Temple's bound with a proved gap for a 16-site piece of the square lattice in the Hubbard model

The sites, with one orbital each, lie on a square grid:

         1   2   3   4
 5   6   7       8   9
    10  11  12  13
    14  15  16

The 20 nearest-neighbour bonds are 1–2–3–4, 5–6–7, 8–9, 10–11–12–13, 14–15–16, 1–7, 3–8, 4–9, 6–10, 7–11, 8–13, 10–14, 11–15 and 12–16. The Hamiltonian is H = −t Σ hᵢⱼ + Σ εᵢnᵢ + U Σ nᵢ↑nᵢ↓, where hᵢⱼ = Σσ (c†ᵢσ cⱼσ + h.c.) hops along a bond. Here t = 1 and U = 8, so energies are in units of t. The site energy εᵢ is 2 on site 9, and 0 elsewhere.

With four electrons and total spin 0, this finite lattice model has 5,440 multiplets, with energies E₀ ≤ E₁ ≤ …. We bound E₀ from both sides, using only products of the Hamiltonian with vectors.

Bounds are rounded outwards: lower ones (including Temple's ρ) down, and upper ones (the mean energies) up. Differences and percentages come from the printed numbers.

Temple's inequality says that a state with mean energy m and variance σ² gives E₀ ≥ m − σ²/(ρ − m), provided that m < ρ ≤ E₁. It follows from ⟨(H − E₀)(H − ρ)⟩ ≥ 0. A Ritz value for E₁ is an upper bound, so it can't serve as ρ. But the repulsion is positive, so no level Eⱼ falls as U grows, and at U = 0 all are known. The one-electron levels are −2.7929, −2.1171, −1.8204, −1.2135, −1.1660, −0.5233, −0.4081, −0.0736, 0.3014, 0.5226, 0.9446, 1.1746, 1.5783, 1.8232, 2.7687 and 3.0015. Listing their occupations from the lowest up, the free singlets begin:

level | occupations | energy
E₀ | 22 | −9.8200
E₁ | 211 | −9.5233
E₂ | 202 | −9.2266
E₃ | 2101 | −8.9164
E₄ | 21001 | −8.8689
E₅ | 121 | −8.8475
E₆ | 2011 | −8.6197

The free E₁ gives ρ = −9.524, but at U = 8 the best trial state has m = −8.788925, which is above it. So start from E₆ ≥ −8.620 and raise U in steps, with the start and the steps planned from the numerical low spectrum up to the final U. Eⱼ ≥ x means that at most j levels lie below x, so finding i of them in a window under x leaves at most j − i below the window, there and at all larger U. Residuals verify each value to 10⁻⁴ (0.09 s in all, without the planning).

U | known | eigenvalues found below that | conclusion
0.65 | E₆ ≥ −8.620 | −8.6301, −8.6942, −8.7419 | E₃ ≥ −8.742
1.65 | E₃ ≥ −8.742 | −8.7477 | E₂ ≥ −8.748
6.8 | E₂ ≥ −8.748 | −8.7556 | E₁ ≥ −8.756

So ρ = −8.756 is valid at U = 8, whereas such a chain from E₄ or E₅ is estimated to end near −8.90 or −8.93. The trial states are Lanczos vectors grown from the free ground singlet, which has Σ⟨nᵢ↑nᵢ↓⟩ = 2×0.0019 + 0.0138 + 0.1005 + 0.0173 + 0.0002 + 0.0089 + 0.0124 + 0.0599 + 0.0258 + 0.0628 + 0.0108 + 0.0084 + 0.0067 + 0.0188 + 0.0033 = 0.3534, and so m ≈ −9.8200 + 8×0.3534. The tridiagonal matrix begins with −6.99, 3.92, 10.67, 3.47, 5.33 on its diagonal and 4.28, 5.03, 8.98, 5.35 beside it. Lehmann's bound is Temple's for the vector of the same Krylov space that makes it highest. Widths are shares of the 1.80 that m gains in all.

Lanczos steps | m ≥ E₀ | σ² | ρ − m | Temple | width | Lehmann | width
0 | −6.992 | 18.3 | −1.764 | no bound | – | no bound | –
1 | −8.469 | 2.69 | −0.287 | no bound | – | no bound | –
2 | −8.621 | 0.687 | −0.135 | no bound | – | no bound | –
3 | −8.710 | 0.325 | −0.046 | no bound | – | no bound | –
4 | −8.741 | 0.167 | −0.015 | no bound | – | no bound | –
6 | −8.7683 | 0.0634 | 0.0123 | −14.0 | 291% | −12.0 | 180%
8 | −8.78138 | 0.02405 | 0.02538 | −9.73 | 53% | −9.23 | 25%
10 | −8.7859 | 0.00989 | 0.0299 | −9.12 | 19% | −8.92 | 7.5%
12 | −8.78729 | 0.00299 | 0.03129 | −8.883 | 5.3% | −8.826 | 2.2%
15 | −8.7878 | 0.000486 | 0.0318 | −8.804 | 0.90% | −8.7946 | 0.38%
20 | −8.7882 | 0.000935 | 0.0322 | −8.818 | 1.7% | −8.7905 | 0.13%
25 | −8.7888 | 0.000313 | 0.0328 | −8.7984 | 0.53% | −8.7900 | 0.067%
30 | −8.788925 | 0.000015 | 0.032925 | −8.78939 | 0.026% | −8.78911 | 0.010%

Taking E₀ ≈ −8.788925, after 12 steps the upper bound is off by 0.00164 and Temple's by 0.094. The inequality allows the admixed states to sit at ρ, 0.0329 above E₀, while their typical excitation energy σ²/(m − E₀) is 0.00299/0.00164 ≈ 1.8. The numerical E₁ ≈ −8.707 in place of ρ would narrow Temple's last bracket by a factor of 2.49. Temple's last bound is −8.78939, and Lehmann's best gives −8.78911 ≤ E₀ ≤ −8.788925. This singlet is nondegenerate, with the next at least 0.032925 higher.